Two coupled potential curves

(a) A particle on the line with two internal states has H = −d²/dx² + [[V₁, C], [C, V₂]] (ħ²/2m = 1), with V₁ = 4x² + 4x, V₂ = 9x² − 2x + 1 and C = x. Enclose its lowest energy E₀.
(b) As in (a), with V₂ = 9x² − 4x + 1.

Bounds are rounded outwards (lower ones down, upper ones up). Gaps and percentages come from the rounded numbers as printed.

(a) Each channel obeys −d²/dx² ≥ W′ − W² with a W of its own. So with Uᵢ = Vᵢ + Wᵢ′ − Wᵢ², H ≥ E if U₁ > E and (U₁ − E)(U₂ − E) ≥ C² everywhere.

Take W₁ = W₂ = 7x/4 + 5/6, and E = 3/5. Then
  U₁ − E = 15x²/16 + 13x/12 + 41/90 = (15/16)(x + 26/45)² + 77/540
  U₂ − E = 95x²/16 − 59x/12 + 131/90
  (U₁ − E)(U₂ − E) − C² = 1425x⁴/256 + 175x³/96 − 325x²/144 − 179x/270 + 5371/8100 = (x − 2/5)²[(1425/256)(x + 482/855)² + 599/8208] + (1/32)(x − 418/135)² + 20053/291600
so E₀ ≥ 3/5 = 0.6.

Upper bound. Put exp(−a(x − bᵢ)²/2) in channel i, with overlap exp(−a(b₁ − b₂)²/4). For a = 2, b₁ = −1/2 and b₂ = −1/2, the channels' energies are 1 + 1 − 1 = 1 and 1 + 9/4 + 17/4 = 15/2, and their coupling is −1/2. So E₀ ≤ 17/4 − √((13/4)² + 1/4) = 17/4 − √173/4 < 0.962.

So 0.600 ≤ E₀ ≤ 0.962, a gap of 18% of the height above the lower adiabatic curve's minimum (2.01). Numerically (uncertified) E₀ ≈ 0.9579. On the same scale the lower bound misses it by 18%, and the upper by 0.20%.

(b) Take W₁ = W₂ = 3x/2 + 3/4, and E = 1/4. Then
  U₁ − E = 7x²/4 + 7x/4 + 11/16 = (7/4)(x + 1/2)² + 1/4
  U₂ − E = 27x²/4 − 25x/4 + 27/16
  (U₁ − E)(U₂ − E) − C² = 189x⁴/16 + 7x³/8 − 139x²/32 − 43x/32 + 297/256 = (189/16)(x² + x/27 − 1/4)² + (3/4)(x − 3/4)² + 43x²/54
so E₀ ≥ 1/4 = 0.25.

For a = 2, b₁ = −1/2 and b₂ = −1/2, the channels' energies are 1 + 1 − 1 = 1 and 1 + 9/4 + 21/4 = 17/2, and their coupling is −1/2. So E₀ ≤ 19/4 − √((15/4)² + 1/4) = 19/4 − √229/4 < 0.967.

So 0.250 ≤ E₀ ≤ 0.967, a gap of 36% of the height above the lower adiabatic curve's minimum (2.00). Numerically (uncertified) E₀ ≈ 0.9632. On the same scale the lower bound misses it by 36%, and the upper by 0.19%.